Ground-state bootstrap of a Kerr oscillator with three-photon driving

A bosonic mode a has, with no cut-off on the number of quanta,
  H = 0.25a†³a³ + 0.5a†²a² + 2a†a + 0.5(a†³ + a³) − (a†²a + a†a²) − 0.1(a†³a + a†a³).
Bound its lowest eigenvalue E₀ on both sides.

Bounds, including derived ones, are rounded outwards (lower ones down, upper ones up). Widths and growth factors come from the printed numbers, and keep two significant digits.

Means are taken in a ground state, averaged over complex conjugation, so they are real. The equation of motion is
  [a, H] = 0.75a†²a³ − 0.3a†²a + a†a² − 0.1a³ + 1.5a†² − 2a†a − a² + 2a
For y(m, n) = ⟨a†ᵐaⁿ⟩, stationarity is the recursion
  0.75(m − n) y(m + 2, n + 2) − 0.1(m − 3n) y(m + 2, n) + 0.25(m − n)(3m + 3n + 1) y(m + 1, n + 1) − 0.1(3m − n) y(m, n + 2) − 1.5n y(m + 2, n − 1) − (m − 2n) y(m + 1, n) − (2m − n) y(m, n + 1) + 1.5m y(m − 1, n + 2) + 0.3n(n − 1) y(m + 1, n − 1) + 0.25(m − n)(m² + mn + n² − m − n + 8) y(m, n) − 0.3m(m − 1) y(m − 1, n + 1) − 1.5n(n − 1) y(m + 1, n − 2) + n(n − 1) y(m, n − 1) − m(m − 1) y(m − 1, n) + 1.5m(m − 1) y(m − 2, n + 1) + 0.1n(n − 2)(n − 1) y(m, n − 2) − 0.1m(m − 2)(m − 1) y(m − 2, n) − 0.5n(n − 2)(n − 1) y(m, n − 3) + 0.5m(m − 2)(m − 1) y(m − 3, n) = 0
Some of its first cases, as ⟨[O, H]⟩ = 0, are
  O = a: 0.75⟨a†²a³⟩ − 0.1⟨a³⟩ + 0.7⟨a†a²⟩ + 0.5⟨a²⟩ − 2⟨a†a⟩ + 2⟨a⟩ = 0
  O = a²: 1.5⟨a†²a⁴⟩ − 0.2⟨a⁴⟩ + 3.5⟨a†a³⟩ − 0.6⟨a†²a²⟩ − 2⟨a³⟩ − ⟨a†a²⟩ + 5⟨a²⟩ − 0.6⟨a†a⟩ + ⟨a⟩ = 0
  O = a†a²: 0.75⟨a†³a⁴⟩ + 0.1⟨a†a⁴⟩ + 2⟨a†²a³⟩ − 1.5⟨a⁴⟩ + 3⟨a†a³⟩ − 3⟨a†²a²⟩ + 2.4⟨a†a²⟩ + 3⟨a²⟩ − 2⟨a†a⟩ = 0
  O = a³: 2.25⟨a†²a⁵⟩ − 0.3⟨a⁵⟩ + 7.5⟨a†a⁴⟩ − 0.9⟨a†²a³⟩ − 3⟨a⁴⟩ − 6⟨a†a³⟩ + 4.5⟨a†²a²⟩ + 10.5⟨a³⟩ − 1.8⟨a†a²⟩ − 6⟨a²⟩ + 9⟨a†a⟩ − 0.6⟨a⟩ + 3 = 0
No operator lowers the ground energy, so ⟨O†[H, O]⟩ ≥ 0:
  O = a: −0.75⟨a†³a³⟩ + 0.4⟨a†a³⟩ − ⟨a†²a²⟩ − 1.5⟨a³⟩ + 3⟨a†a²⟩ − 2⟨a†a⟩ ≥ 0
  O = a†: 0.75⟨a†³a³⟩ − 0.4⟨a†a³⟩ + 3.25⟨a†²a²⟩ + 1.5⟨a³⟩ − 3⟨a†a²⟩ − 0.6⟨a²⟩ + 4⟨a†a⟩ − 4⟨a⟩ + 2 ≥ 0
  O = a†a: 0.4⟨a†a³⟩ − 4.5⟨a³⟩ + ⟨a†a²⟩ ≥ 0
  O = a²: −1.5⟨a†⁴a⁴⟩ + 0.8⟨a†²a⁴⟩ − 3.5⟨a†³a³⟩ − 3⟨a†a⁴⟩ + 6⟨a†²a³⟩ + 0.6⟨a†a³⟩ − 5⟨a†²a²⟩ − 3⟨a³⟩ + 2⟨a†a²⟩ ≥ 0
  O = a†²: 1.5⟨a†⁴a⁴⟩ − 0.8⟨a†²a⁴⟩ + 15.5⟨a†³a³⟩ + 3⟨a†a⁴⟩ − 6⟨a†²a³⟩ − 4.6⟨a†a³⟩ + 44⟨a†²a²⟩ + 9⟨a³⟩ − 30⟨a†a²⟩ − 4.8⟨a²⟩ + 41⟨a†a⟩ − 24⟨a⟩ + 10 ≥ 0

For a short certificate, H equals −0.31 + v†Gv, where the positive pivots of G's Gaussian elimination show that it is a sum of squares:
  v = (a†a², a², a, a†, 1), G = [0.25, 0, −0.507, −0.1, −0.0413; 0, 1.264, −0.9587, 0.5, 0.275; −0.507, −0.9587, 1.761, −0.175, −0.125; −0.1, 0.5, −0.175, 0.239, 0.125; −0.0413, 0.275, −0.125, 0.125, 0.071], pivots ≈ 0.25, 1.3, 0.0057, 8.5×10⁻⁴, 0.0043
So E₀ ≥ −0.31.

By themselves, squares O†O with O above degree 3 add nothing, since their leading terms can't cancel. They count in the rows that impose both ⟨O†O⟩ ≥ 0 and ⟨O†[H, O]⟩ ≥ 0. The table has the least and greatest ⟨H⟩ that the constraints allow, for all O up to a degree, from exactly checked semidefinite duals. The width between them is relative to 0.262, the best upper bound's gain over the best coherent state, whose energy is about 0.

constraints | free moments | lower | upper | width | seconds
squares only | 15 | −0.2653 | none | — | 0.02
both, degree 3 | 18 | −0.2653 | 0.022 | 1.1 | 0.07
both, degree 4 | 23 | −0.262362 | −0.226 | 0.14 | 0.1
both, degree 5 | 28 | −0.262293044 | −0.262230 | 2.4×10⁻⁴ | 0.3
both, degree 6 | 33 | −0.262293042 | −0.262293041 | 3.8×10⁻⁹ | 0.8

A trial state with 70 oscillator states gives E₀ ≤ −0.262293041. With constraints left out at degree 5, each bound's distance from the opposite end of the best interval, [−0.262293042, −0.262293041], grows by the factor in brackets:

restriction | lower | upper
O above degree 3 only annihilates | −0.26277 (×1.6×10⁵) | −0.125 (×2200)
O above degree 3 has at most one creation operator | −0.26258 (×96000) | −0.131 (×2100)
⟨O†[H, O]⟩ ≥ 0 only to degree 4, stationarity kept | −0.26229327 (×76) | −0.2582 (×65)
⟨O†O⟩ only to degree 4 | −0.2622999 (×2300) | −0.2608 (×24)

With ⟨H⟩ at most the trial state's energy, the constraints bound other means, beside uncertified values.

mean of | certified at degree 5 | an optimum with squares only
a†a | [0.19967, 0.19968] | 0.20
a†²a² | [0.36527, 0.36528] | 0.37
a† + a | [0.07842, 0.07843] | 0.072
a†² + a² | [−0.32928, −0.32927] | −0.33

The vacuum gives E₀ ≤ 0. On the Fock states |0⟩, |1⟩, |2⟩, |3⟩, |4⟩,
  H = [0, 0, 0, 0.5√6, 0; 0, 2, −√2, −0.1√6, √6; 0, −√2, 5, −2√3, −0.4√3; 0.5√6, −0.1√6, −2√3, 10.5, −6; 0, √6, −0.4√3, −6, 20],
and the vector (1, −0.06, −0.15, −0.2, −0.06) gives E₀ ≤ −0.239. The ratio ⟨a†²a²⟩/⟨a†a⟩² is in [9.1610, 9.1623], so the quanta are bunched.